Lehmann's and Ritz's bounds from two functions for a linear rotor in an axial field

A linear rotor has H = L² + V with V = (1/4) cos θ − 4 cos²θ, in units of its rotational constant. E₀ < E₁ < … are its levels among functions of θ alone. Enclose E₀ and E₁ with 2 × 2 matrices.

Bounds, including those on roots, are rounded outwards (lower ones down, upper ones up). Percentage gaps come from the rounded numbers as printed.

Here ∇²ψ = ψ″ + ψ′ cot θ, with weight sin θ. With c = cos θ ∈ [−1, 1], V = c/4 − 4c².

Without V, level n is n(n + 1). Since
  V + 17/4 = −4c² + c/4 + 17/4 = (c + 1)(17/4 − 4c) ≥ 0
min–max gives E₂ ≥ 6 − 17/4 = 7/4.

Put K = H − 7/4, and take χ₁ = 1 and χ₂ = c. Then Kχ₁ = −4c² + c/4 − 7/4 and Kχ₂ = −4c³ + c²/4 + c/4. Averaging over the normalized measure, ⟨cⁿ⁺²⟩/⟨cⁿ⟩ = (n + 1)/(n + 3) and odd moments vanish, so ⟨c²⟩ = 1/3, ⟨c⁴⟩ = 1/5 and ⟨c⁶⟩ = 1/7. Then
  A₁₁ = (χ₁, Kχ₁) = ⟨−4c² + c/4 − 7/4⟩ = −4/3 − 7/4 = −37/12
  A₁₂ = (χ₁, Kχ₂) = ⟨−4c³ + c²/4 + c/4⟩ = 1/12
  A₂₂ = (χ₂, Kχ₂) = ⟨−4c⁴ + c³/4 + c²/4⟩ = −4/5 + 1/12 = −43/60
  B₁₁ = (Kχ₁, Kχ₁) = ⟨16c⁴ − 2c³ + 225c²/16 − 7c/8 + 49/16⟩ = 16/5 + 75/16 + 49/16 = 219/20
  B₁₂ = (Kχ₁, Kχ₂) = ⟨16c⁵ − 2c⁴ + 97c³/16 − 3c²/8 − 7c/16⟩ = −2/5 − 1/8 = −21/40
  B₂₂ = (Kχ₂, Kχ₂) = ⟨16c⁶ − 2c⁵ − 31c⁴/16 + c³/8 + c²/16⟩ = 16/7 − 31/80 + 1/48 = 403/210
and the overlaps are S = [[1, 0], [0, 1/3]]. A is negative definite, with determinant 793/360.

Write E = 7/4 − s. Ritz's det(A + sS) = 0 is 120s² − 628s + 793 = 0, with roots of at least 3.1 and 2.12. Lehmann's det(B + sA) = 0 is 222040s² − 1378648s + 2090385 = 0, with roots of at most 3.58 and 2.64. The latter is Ritz's method for 1/K on the vectors Kχ, and gives lower bounds on E₀ and E₁, since K has no third negative level.

So −1.83 ≤ E₀ ≤ −1.35 and −0.89 ≤ E₁ ≤ −0.37, gaps of 42% and 46% of the numerical spacing. The uncertified numerical values are −1.621 and −0.482.